Gap of a frustration-free condensate with 5 modes

N bosons with annihilators a, b, c, d, e have the Hamiltonian H/N, where H = B₁†B₁ + B₂†B₂ + B₃†B₃ and
B₁ = ac − b²
B₂ = ae − 2bd
B₃ = be − 2cd
Bound the least nonzero level Δ as N → ∞.

All bounds are rounded outwards (lower ones down, upper ones up). The percentage width comes from the printed bounds.

H is a sum of positive terms hᵢⱼ, one for each pair of particles. On monomials in the creation operators it acts by differentiation, and is an integer matrix. It conserves n(b) + 2n(c) − n(d) and n(b) + 2n(c) + n(e). Two particles: H = [[1,−2], [−1,2]] on ac,b²; H = [[1,−2], [−2,4]] on ae,bd; H = [[1,−2], [−2,4]] on be,cd; and H = 0 on any other pair. So a pair term has norm 5.

Upper bounds. A condensate φ on which every B vanishes has zero energy. Move one boson to an eigenvector of the weighted sum of ∇B∇Bᵀ/|φ|². That state is an eigenstate of H/N up to an error of order 1/√N, so each nonzero eigenvalue x is at least Δ. A search for condensates with low x gave these examples. By amplitudes a:b:c:d:e,
1:0:0:0:0 has [[0,0,0,0,0], [0,0,0,0,0], [0,0,1,0,0], [0,0,0,0,0], [0,0,0,0,1]], x³(x − 1)² = 0, so Δ ≤ 1.
0:0:1:0:0 has [[1,0,0,0,0], [0,0,0,0,0], [0,0,0,0,0], [0,0,0,4,0], [0,0,0,0,0]], x³(x − 1)(x − 4) = 0, so Δ ≤ 1.
0:0:0:0:1 has [[1,0,0,0,0], [0,1,0,0,0], [0,0,0,0,0], [0,0,0,0,0], [0,0,0,0,0]], x³(x − 1)² = 0, so Δ ≤ 1.
0:0:1:0:1 has [[2,0,0,0,0], [0,1,0,−2,0], [0,0,0,0,0], [0,−2,0,4,0], [0,0,0,0,0]]/2, x³(x − 1)(2x − 5) = 0, so Δ ≤ 1.
0:0:0:1:3 has [[9,−6,0,0,0], [−6,13,−6,0,0], [0,−6,4,0,0], [0,0,0,0,0], [0,0,0,0,0]]/10, x³(10x − 7)(10x − 19) = 0, so Δ ≤ 7/10.
1:1:1:6:12 has [[145,−146,1,−24,12], [−146,292,−146,0,0], [1,−146,145,24,−12], [−24,0,24,8,−4], [12,0,−12,−4,2]]/183, x³(183x − 154)(61x − 146) = 0, so Δ ≤ 154/183.

Lower bounds. H² sums products of pair terms that coincide (≥ 0), share one particle (T) or are disjoint (R ≥ 0). If T + tR ≥ κH for n particles and some fixed t, averaging over the n-subsets of N particles gives T + tR(n − 3)/(N − 3) ≥ κH(N − 2)/(n − 2). For large N the left side is at most H², so Δ ≥ κ/(n − 2). For n = 3, κ is the least generalized eigenvalue away from the zero mode. On the classes of connected states on which H acts, leaving out repeated spectra:
a²c,ab²: H = [[2,−2], [−2,2]], T = [[2,−2], [−2,2]], κ = 1
abc,b³: H = [[1,−6], [−1,6]], T = [[4,−24], [−4,24]], κ = 4
abe,acd,b²d: H = [[2,−2,−4], [−2,5,−2], [−2,−1,10]], T = [[6,0,−24], [0,8,−16], [−12,−8,64]], 3κ² − 23κ + 24 = 0, κ = (23 − √241)/6
ace,b²e,bcd: H = [[2,−2,−2], [−1,4,−2], [−2,−4,8]], T = [[2,2,−6], [1,10,−12], [−6,−24,36]], 3κ² − 16κ + 9 = 0, κ = (8 − √37)/3
ae²,bde,cd²: H = [[2,−2,0], [−4,5,−4], [0,−2,8]], T = [[2,−4,8], [−8,16,−32], [8,−16,32]], κ(κ − 5) = 0, κ = 0
That proves nothing.
For n = 4, t = 1, κ is the least generalized eigenvalue away from the zero mode. On the worst classes of connected states on which H acts, leaving out repeated spectra:
a³c,a²b²: H = [[3,−2], [−3,2]], T + R = [[6,−4], [−6,4]], κ = 2
a²bc,ab³: H = [[2,−6], [−2,6]], T + R = [[10,−30], [−10,30]], κ = 5
a²be,a²cd,ab²d: H = [[3,−2,−4], [−2,6,−2], [−4,−2,10]], T + R = [[14,0,−28], [0,18,−18], [−28,−18,74]], 7κ² − 69κ + 126 = 0, κ = (69 − 3√137)/14
a²c²,ab²c,b⁴: H = [[4,−2,0], [−4,3,−12], [0,−1,12]], T + R = [[12,−8,24], [−16,20,−144], [4,−12,120]], κ² − 13κ + 28 = 0, κ = (13 − √57)/2
a²ce,ab²e,abcd,b³d: H = [[4,−2,−2,0], [−2,5,−2,−6], [−4,−4,9,−6], [0,−2,−1,18]], T + R = [[12,−4,−12,24], [−4,28,−8,−96], [−24,−16,60,−120], [8,−32,−20,264]], 10κ³ − 231κ² + 1356κ − 2016 = 0, κ = 2.295
a²e²,abde,acd²,b²d²: H = [[4,−2,0,0], [−8,6,−4,−8], [0,−2,9,−2], [0,−2,−1,18]], T + R = [[12,−10,8,16], [−40,46,−32,−144], [16,−16,48,−32], [16,−36,−16,256]], 5κ³ − 112κ² + 619κ − 688 = 0, κ = 1.483
abce,ac²d,b³e,b²cd: H = [[3,−4,−6,−4], [−2,10,0,−2], [−1,0,9,−2], [−2,−2,−6,14]], T + R = [[18,−24,−30,−28], [−12,66,24,−34], [−5,8,66,−32], [−14,−34,−96,154]], 23κ³ − 531κ² + 3798κ − 8634 = 0, κ = 5.267
abe²,acde,b²de,bcd²: H = [[4,−2,−4,0], [−4,6,−2,−4], [−4,−1,12,−4], [0,−2,−4,16]], T + R = [[20,−6,−40,24], [−12,26,2,−60], [−40,1,122,−88], [24,−30,−88,200]], 7κ³ − 165κ² + 1057κ − 1747 = 0, κ = 2.574
ac²e,b²ce,bc²d: H = [[3,−2,−2], [−2,4,−4], [−2,−4,12]], T + R = [[6,0,−12], [0,20,−40], [−12,−40,104]], 2κ² − 21κ + 30 = 0, κ = (21 − √201)/4
ace²,b²e²,bcde,c²d²: H = [[3,−2,−2,0], [−1,6,−2,0], [−4,−8,9,−8], [0,0,−2,16]], T + R = [[6,4,−10,16], [2,28,−18,16], [−20,−72,76,−160], [8,16,−40,192]], κ³ − 20κ² + 98κ − 104 = 0, κ = 1.470
ade²,bd²e,cd³: H = [[2,−4,0], [−4,9,−6], [0,−2,12]], T + R = [[10,−24,24], [−24,64,−96], [8,−32,96]], κ² − 13κ + 32 = 0, κ = (13 − √41)/2
ae³,bde²,cd²e: H = [[3,−2,0], [−6,6,−4], [0,−4,8]], T + R = [[6,−8,8], [−24,34,−36], [24,−36,40]], κ² − 7κ + 2 = 0, κ = (7 − √41)/2
So Δ ≥ 0.149.

Lower bounds on Δ as n grows. Knabe's version uses only the n-particle gap ε and the pair term's norm, and the other columns are κ/(n − 2):
n | largest matrix | gap ε of H ≥ | Knabe (ε − 5)/(n − 2) | t = 0 | t = 1 | t = 100 | seconds
3 | 3 | 4 | none | none | none | none | 0.03
4 | 4 | 5 | none | 0.149 | 0.149 | 0.149 | 0.1
5 | 6 | 5.725 | 0.241 | 0.241 | 0.241 | 0.241 | 0.2
7 | 9 | 6.783 | 0.3566 | 0.3566 | 0.3566 | 0.3566 | 0.5
10 | 16 | 8.647 | 0.455 | 0.455 | 0.455 | 0.455 | 1
15 | 31 | 12.13 | 0.548 | 0.548 | 0.548 | 0.548 | 3

So 0.548 ≤ Δ ≤ 7/10, a width of 22% of the upper bound. A worst state (uncertified) at n = 15, t = 100 has mean composition 5:<1:2:4:89%, against 0:0:0:10:90% for the best condensate above.